Mean-field theory and entanglement in a compass model in a field on a triangle

Each site has a spin ½ with Pauli matrices X, Y, Z, and a string is a product of these. Is the lowest energy of a product of single-site states also a lower bound on the lowest eigenvalue E₀?
  (a) H = Z₁Z₂ + 4Y₁Y₃ + X₂X₃ − 2X₁ − X₂ − 2X₃
  (b) H = −Z₁Z₂ − X₁X₃ − Y₂Y₃ − Z₁ − Z₂ − Z₃
  (c) H = −Y₁Y₂ − X₁X₃ − Z₂Z₃ − 2X₁ − 2X₂ − 2X₃

Bounds are rounded outwards (lower ones down, upper ones up). Percentages come from the rounded numbers as printed.

(a) Such a product, with Bloch vectors (xᵢ, yᵢ, zᵢ), has the energy E = z₁z₂ + 4y₁y₃ + x₂x₃ − 2x₁ − x₂ − 2x₃. Each vector has length at most 1, so with one Lagrange multiplier for each site,
  L = 5(x₁² + y₁² + z₁²) + (x₂² + z₂²) + 4(x₃² + y₃²) ≤ 10,
and completing the squares gives
  2E + L + 32/15 = 4(y₁ + y₃)² + y₁² + (z₁ + z₂)² + 4z₁² + (1/5)(5x₁ − 2)² + (x₂ + x₃ − 1)² + (1/3)(3x₃ − 1)².
So every product of single-site states, and every mixture of them, has E ≥ −(10 + 32/15)/2 = −91/15 ≥ −6.0667.

Now allow entanglement, and take the state (unnormalized, with Z = 1 on ↑):
  4|↑↑↑⟩ + |↑↑↓⟩ + 5|↑↓↑⟩ + 2|↑↓↓⟩ + 2|↓↑↑⟩ + 5|↓↑↓⟩ + |↓↓↑⟩ + 4|↓↓↓⟩ on sites 1, 2 and 3, with ⟨X₁⟩ = ⟨X₂X₃⟩ = 13/23, ⟨X₂⟩ = 22/23, ⟨X₃⟩ = 14/23, ⟨Y₁Y₃⟩ = −18/23, ⟨Z₁Z₂⟩ = −6/23
This gives ⟨H⟩ = −6/23 + 4·(−18/23) + 13/23 − 2·(13/23) − 22/23 − 2·(14/23) = −141/23 ≤ −6.1304. That is 1.0% deeper than the bound on products. So mean-field theory gives no lower bound, and every ground state is entangled.

On any set of mutually anticommuting strings P, Σ⟨P⟩² ≤ 1, because the operator Σ⟨P⟩P has the mean Σ⟨P⟩² and squares to that same number. These inequalities can be added with weights. The weighted sets
  3 × {Z₁Z₂, X₂}
  8 × {Z₁Z₂, Y₁Y₃, X₁}
  4 × {Z₁Z₂, Y₁Y₃, X₂X₃}
  8 × {Y₁Y₃, X₃}
add up to 15⟨Z₁Z₂⟩² + 20⟨Y₁Y₃⟩² + 4⟨X₂X₃⟩² + 8⟨X₁⟩² + 3⟨X₂⟩² + 8⟨X₃⟩² ≤ 23. By Cauchy–Schwarz, with each squared coupling divided by its coefficient in that sum,
  ⟨H⟩² ≤ 23·(1/15 + 16/20 + 1/4 + 4/8 + 1/3 + 4/8) = 1127/20,
so all states have ⟨H⟩ ≥ −7.5067.

Hence −7.5067 ≤ E₀ ≤ −6.1304, a gap of 22% of the trial energy's depth below the spectrum's mean (at 0). Numerically (uncertified) E₀ ≈ −6.1347, so the lower bound has over 99% of the slack.

(b) Here E = −z₁z₂ − x₁x₃ − y₂y₃ − z₁ − z₂ − z₃. With
  L = 2(x₁² + z₁²) + 2(y₂² + z₂²) + (x₃² + y₃² + z₃²) ≤ 5,
we have
  2E + L + 3 = (−x₁ + x₃)² + x₁² + (−y₂ + y₃)² + y₂² + (z₃ − 1)² + (1/2)(2z₁ − z₂ − 1)² + (3/2)(z₂ − 1)².
So every product of single-site states has E ≥ −(5 + 3)/2 = −4.

Now allow entanglement, and take the state:
  6|↑↑↑⟩ − |↑↓↓⟩ + |↓↑↓⟩ on sites 1, 2 and 3, with ⟨Z₁⟩ = ⟨Z₂⟩ = 18/19, ⟨Z₃⟩ = ⟨Z₁Z₂⟩ = 17/19, ⟨X₁X₃⟩ = ⟨Y₂Y₃⟩ = 6/19
This gives ⟨H⟩ = −17/19 − 6/19 − 6/19 − 18/19 − 18/19 − 17/19 = −82/19 ≤ −4.3157. That is 7.9% deeper than the bound on products, so the ground state is entangled.

The weighted sets
  1 × {X₁X₃, Z₁}
  1 × {Z₁Z₂, X₁X₃, Y₂Y₃}
  1 × {X₁X₃, Y₂Y₃, Z₃}
  1 × {Y₂Y₃, Z₂}
add up to ⟨Z₁Z₂⟩² + 3⟨X₁X₃⟩² + 3⟨Y₂Y₃⟩² + ⟨Z₁⟩² + ⟨Z₂⟩² + ⟨Z₃⟩² ≤ 4. By Cauchy–Schwarz,
  ⟨H⟩² ≤ 4·(1 + 1/3 + 1/3 + 1 + 1 + 1) = 56/3,
so all states have ⟨H⟩ ≥ −2√42/3 ≥ −4.3205.

Hence −4.3205 ≤ E₀ ≤ −4.3157, a gap of 0.11% of the trial energy's depth below the spectrum's mean (at 0). Numerically E₀ ≈ −4.31662, so the lower bound has 81% of the slack.

(c) Here E = −y₁y₂ − x₁x₃ − z₂z₃ − 2x₁ − 2x₂ − 2x₃. With
  L = 3(x₁² + y₁²) + 2(x₂² + y₂² + z₂²) + 3(x₃² + z₃²) ≤ 8,
we have
  2E + L + 6 = 2(x₂ − 1)² + (1/2)(−y₁ + 2y₂)² + (5/2)y₁² + (1/2)(2z₂ − z₃)² + (5/2)z₃² + (1/3)(3x₁ − x₃ − 2)² + (8/3)(x₃ − 1)².
So every product of single-site states has E ≥ −(8 + 6)/2 = −7.

Now allow entanglement, and take the state:
  5|↑↑↑⟩ + 4|↑↑↓⟩ + 5|↑↓↑⟩ + 6|↑↓↓⟩ + 6|↓↑↑⟩ + 5|↓↑↓⟩ + 4|↓↓↑⟩ + 5|↓↓↓⟩ on sites 1, 2 and 3, with ⟨X₁⟩ = ⟨X₃⟩ = 50/51, ⟨X₂⟩ = ⟨X₁X₃⟩ = 49/51, ⟨Y₁Y₂⟩ = ⟨Z₂Z₃⟩ = 10/51
This gives ⟨H⟩ = −10/51 − 49/51 − 10/51 − 2·(50/51) − 2·(49/51) − 2·(50/51) = −367/51 ≤ −7.1960. That is 2.8% deeper than the bound on products, so the ground state is entangled.

The weighted sets
  2 × {Y₁Y₂, X₁}
  1 × {Y₁Y₂, X₁X₃, Z₂Z₃}
  2 × {Y₁Y₂, Z₂Z₃, X₂}
  2 × {Z₂Z₃, X₃}
add up to 5⟨Y₁Y₂⟩² + ⟨X₁X₃⟩² + 5⟨Z₂Z₃⟩² + 2⟨X₁⟩² + 2⟨X₂⟩² + 2⟨X₃⟩² ≤ 7. By Cauchy–Schwarz,
  ⟨H⟩² ≤ 7·(1/5 + 1 + 1/5 + 4/2 + 4/2 + 4/2) = 259/5,
so all states have ⟨H⟩ ≥ −7.1973.

Hence −7.1973 ≤ E₀ ≤ −7.1960, a gap of 0.018% of the trial energy's depth below the spectrum's mean (at 0). Numerically E₀ ≈ −7.19615, so the lower bound has 88% of the slack.